Zero-point isotope shift between ¹⁰B¹³⁰Te and ¹¹B¹³⁰Te

The ²Σ⁺ state of ¹⁰B¹³⁰Te, not rotating and with electron spin ignored, is modelled in cm⁻¹ on the whole line by

H = −4.64218 d²/dx² + V, V = 38130y² + 1200y³ − 500y⁴ − 800y⁵, y = 1 − e⁻ˣ < 1.

Here x = 1.6(r − 1.97) for a bond length r in Å, and the reduced mass 9.29639 u gives the kinetic coefficient K = 4.64218. V was fitted to CCSD(T)/def2-TZVPP energies from 1.73 to 2.32 Å (rms error 1 cm⁻¹ about its unrounded minimum) and made to keep a single well outside that range; the rounded numbers define H.

For ¹¹B¹³⁰Te (reduced mass 10.1492 u) V is the same and K = 4.25211. With E(K) the lowest eigenvalue, bound Δ = E(4.64218) − E(4.25211), and the rms spread of r in ¹⁰B¹³⁰Te. All claims are about this model, not about experiment.

Bounds, including derived ones and any figure marked "at least", are rounded outwards (lower ones down, upper ones up). Percentages of Δ come from the printed bounds, and ⟨V⟩ is the printed upper bound less the kinetic energy.

Sturm's theorem gives V ≥ 37245(y + 0.00026)² − 0.11, a Morse curve, so at each K used below

E(K) ≥ 1.00026√(37245K) − K/4 − 0.11.

This is 414.64 for ¹⁰B¹³⁰Te and 396.88 for ¹¹B¹³⁰Te. The state exp(−px − be⁻ˣ) has kinetic energy Kp/2. For ¹⁰B¹³⁰Te, p = 90.12 and b = 90.6 give 209.17663 and ⟨V⟩ ≈ 210.37327, so E ≤ 419.54990, with energy variance 1.452. For ¹¹B¹³⁰Te, p = 94.22 and b = 94.7 give 200.31690 and ⟨V⟩ ≈ 201.26757, so E ≤ 401.58447, with energy variance 1.348. From V ≥ 37200y², the next levels are at least 1236.2 and 1183.5. Temple's inequality subtracts 1.452/816.65 and 1.348/781.92, leaving the lower bounds 419.54811 and 401.58274.

Subtracting gives 13.0 ≤ Δ ≤ 22.7 with the Morse bound. But H is linear in K, so E(K) is concave, and the slope Δ/0.39007 lies between those of chords reaching a distance h further out on either side, to fictitious masses. Errors in E are then multiplied by 0.39007/h, while curvature costs more as h grows. With h = 2, the Morse formula gives E(6.64218) ≥ 495.73 and E(2.25211) ≥ 289.02, so

(495.73 − 419.5499)/2 ≤ Δ/0.39007 ≤ (401.58447 − 289.02)/2, or 14.8 ≤ Δ ≤ 22.0.

The table repeats this with three grades of bound on E, each also calculated at the fictitious masses. The last multiplies the trial state by a sextic in y (4 ms per mass), which gives [419.5492966, 419.5492967] and [401.5839028, 401.5839029] for the two real ones.

Δ from | Morse | Temple | Temple, 7 functions
subtraction | [13.0, 22.7] | [17.9636, 17.9672] | [17.9653937, 17.9653939]
h = 2 | [14.8, 22.0] | [15.9, 21.3] | [15.9, 21.3]
h = 0.6 | [13.6, 22.0] | [17.0, 19.1] | [17.0, 19.1]
h = 0.2 | [7, 28] | [17.3, 18.6] | [17.3, 18.6]
h = 0.04 | [−31, 65] | [17.52, 18.44] | [17.53, 18.42]
h = 0.009 | [−196, 223] | [17.49, 18.46] | [17.56, 18.39]

With the Morse bound, chords at h = 2 narrow the width from 54% of Δ to 40%. With Temple's, subtraction (0.020% of Δ) beats the best chords (5.1%, at h = 0.04). With 7 functions, subtraction (1.1×10⁻⁶% of Δ) beats the best chords (4.6%, at h = 0.009). The table's best ends give 17.9653937 ≤ Δ ≤ 17.9653939 cm⁻¹. The harmonic rule √38130·(√4.64218 − √4.25211) = 18.063828 is too high by at least 0.098; less the Morse term 0.39007/4 it is 17.966311, too high by at least 0.00091.

The slope dE/dK is ⟨−d²/dx²⟩. Chords to K = 4.64218 ± 0.005, with 11 functions, put it between 45.0505 and 45.075, so Heisenberg's inequality gives Var x ≥ 1/(4·45.075). In the other direction, the sum rule Σₙ(Eₙ − E₀)|x₀ₙ|² = 4.64218 gives Var x ≤ 4.64218/(E₁ − E₀). From V ≥ 37300(y + 0.001)² − 2, E₂ ≥ 2051, and Lehmann's method with 10 functions proves E₁ − E₀ ≥ 832.39. Dividing by the scale 1.6 Å⁻¹, the rms spread of r in ¹⁰B¹³⁰Te lies in [4.654, 4.668] pm. A grid solution has 4.661 pm, with 0.52% of the sum rule beyond n = 1 (both uncertified). The harmonic value 4.6423 pm is too low by at least 0.011 pm.

Gaps and ratios use the printed bounds unless stated. Intermediate decimals and uncertified values are each rounded from full precision.